Ground-state bootstrap of coupled anharmonic modes

On the whole of ℝ³, with ħ = 1, H = 0.5p_x² + 0.5p_y² + p_z² + V and
  V = 0.5x² + 0.5x⁴ + 0.5y² + 0.25y⁴ − 2z² + 0.25z⁴ + 0.5x²z² − 0.25xy²z.
Bound the ground energy E₀ on both sides.

Bounds, including derived ones, are rounded outwards (lower ones down, upper ones up). Widths, growth factors and percentages come from the printed numbers.

The ground state is invariant under y → −y and (x, z) → (−x, −z). The partial derivatives of V are
  V_x = 2x³ + xz² − 0.25y²z + x
  V_y = −0.5xyz + y³ + y
  V_z = x²z − 0.25xy² + z³ − 4z
Stationarity, ⟨[H, O]⟩ = 0, gives
  O = xp_x: ⟨p_x²⟩ = 2⟨x⁴⟩ + ⟨x²z²⟩ − 0.25⟨xy²z⟩ + ⟨x²⟩
  O = yp_y: ⟨p_y²⟩ = −0.5⟨xy²z⟩ + ⟨y⁴⟩ + ⟨y²⟩
  O = zp_z: ⟨p_z²⟩ = 0.5⟨x²z²⟩ − 0.125⟨xy²z⟩ + 0.5⟨z⁴⟩ − 2⟨z²⟩
  O = 2xp_z − zp_x: −0.5⟨x²y²⟩ + ⟨xz³⟩ + 0.25⟨y²z²⟩ − 9⟨xz⟩ = 0
So E₀ = ⟨ε⟩, with ε = 1.5x⁴ + 1.5x²z² − 0.75xy²z + 0.75y⁴ + 0.75z⁴ + x² + y² − 4z².

Every state has ⟨O†O⟩ ≥ 0, and the ground state also has ⟨O†[H, O]⟩ ≥ 0, as O cannot lower its energy. For O = ∂_x + W, with a polynomial W, these are ⟨P⟩ ≥ 0 and ⟨N⟩ ≥ 0, where
  P = xV_x + W² − W_x, N = ½V_xx − 2WV_x + 0.5W_x² + 0.5W_y² + W_z², and likewise in the other variables, with their own ⟨p²⟩ from above as the first term of P.

From below:
  O = ∂_x + 2.2x: P₁ = 2x⁴ + x²z² − 0.25xy²z + 5.84x² − 2.2
  O = ∂_y + 1.2y: P₂ = −0.5xy²z + y⁴ + 2.44y² − 1.2
  O = ∂_z + 0.1z: P₃ = 0.5x²z² − 0.125xy²z + 0.5z⁴ − 1.99z² − 0.1
  ε − 0.5P₁ − 0.5P₂ − P₃ = 0.5x⁴ + 0.5x²z² − 0.25xy²z + 0.25y⁴ + 0.25z⁴ − 1.92x² − 0.22y² − 2.01z² + 1.8
This equals −2.5 + vᵀGv, where the positive pivots of G's Gaussian elimination show that it is a sum of squares:
  v = (z², y², xz, x², 1), G = [0.25, 0, 0, 0.2, −1.005; 0, 0.25, −0.125, 0, −0.11; 0, −0.125, 0.1, 0, 0; 0.2, 0, 0, 0.5, −0.96; −1.005, −0.11, 0, −0.96, 4.3], pivots ≈ 0.25, 0.25, 0.038, 0.34, 0.059
Hence E₀ ≥ −2.5.

From above:
  O = ∂_x + 2.3x: N₄ = −9.2x⁴ − 4.6x²z² + 1.15xy²z − 1.6x² + 0.5z² + 3.145
  O = ∂_y + 1.6y: N₅ = 1.6xy²z − 3.2y⁴ − 0.25xz − 1.7y² + 1.78
  O = ∂_z + 0.6z: N₆ = −1.2x²z² + 0.3xy²z − 1.2z⁴ + 0.5x² + 6.3z² − 1.64
  −ε − 0.24N₄ − 0.37N₅ − 0.64N₆ = 0.708x⁴ + 0.372x²z² − 0.31xy²z + 0.434y⁴ + 0.018z⁴ − 0.936x² + 0.0925xz − 0.371y² − 0.152z² − 0.3638
This equals −0.8 + vᵀGv:
  v = (z², y², xz, x², 1), G = [0.018, 0, 0, 0.1, −0.076; 0, 0.434, −0.155, 0, −0.1855; 0, −0.155, 0.172, 0, 0.04625; 0.1, 0, 0, 0.708, −0.468; −0.076, −0.1855, 0.04625, −0.468, 0.4362], pivots ≈ 0.018, 0.43, 0.12, 0.15, 0.019
Hence E₀ ≤ 0.8.

Give weight 1 to x, y and z and weight 2 to each momentum. Both conditions, for all O up to a total weight, and stationarity, for products of two such O, form a semidefinite program in the moments. Its least and greatest ⟨H⟩ bound E₀, and its duals are checked exactly. The width between the bounds is relative to the zero-point energy, E₀ − min V ≈ 3.50.

constraints | free moments | lower | upper | width | seconds
⟨V⟩ with position moments only | 13 | −4.0001 | none | — | 0.03
weight 2, without ⟨O†[H, O]⟩ ≥ 0 | 12 | −2.31 | none | — | 0.05
weight 2 (13 operators) | 12 | −2.31 | 0.76 | 0.88 | 0.08
weight 3 (32 operators) | 32 | −0.71 | 0.41 | 0.32 | 0.2
weight 4 (71 operators) | 65 | −0.513 | −0.28 | 0.067 | 1
weight 5 (140 operators) | 129 | −0.50148 | −0.440 | 0.018 | 8
weight 6 (259 operators) | 225 | −0.500831 | −0.4957 | 0.0015 | 87

Trial states give E₀ ≤ −0.486 (Hartree product) and E₀ ≤ −0.500743 (24 oscillator states a variable). The bootstrap's upper bound passes the first at weight 6.

With constraints left out at weight 4, each bound's distance from the opposite end of the best interval, [−0.500831, −0.500743], grows by the factor in brackets:

restriction | lower | upper
no O above weight 2 mixes variables | −0.80 (×24) | 0.49 (×4.5)
no O above weight 2 mixes three variables | −0.514 (×1.1) | −0.28 (×1.0)
⟨O†O⟩ only without momenta | −1.61 (×90) | −0.11 (×1.8)
⟨O†[H, O]⟩ ≥ 0 only to weight 3, stationarity kept | −0.71 (×17) | 0.41 (×4.1)
no O of weight 4 acts on x | −0.526 (×2.1) | −0.13 (×1.7)

The same constraints bound other means. The further columns are uncertified.

mean of | certified at weight 4 | a loose optimum at weight 2, without ⟨O†[H, O]⟩ ≥ 0 | Hartree product state
x² | [0.219, 0.236] | 0.23 | 0.22
y² | [0.3571, 0.3583] | 0.43 | 0.35
z² | [2.52, 3.20] | 3.83 | 2.97
x²y² | [0.0791, 0.0849] | 0.11 | 0.078
y²z² | [0.90, 1.15] | 1.64 | 1.05
xz | [0.035, 0.048] | 0.064 | 0 within 10⁻⁴
x⁴ | [0.140, 0.164] | 0.053 | 0.14
p_x² | [1.088, 1.158] | 1.10 | 1.15

The covariance of x² and y² is in [−0.006, 0.007], which leaves its sign open. The variance of y is at least 0.357, so the dipole sum rule makes its polarizability at least 4 × 0.357² ≥ 0.509. A Gaussian with variances 0.21, 0.35 and 0.29, centred at (−0.03, 0, −1.7), gives E₀ ≤ −0.367, above the best upper bound by 3.8% of the zero-point energy.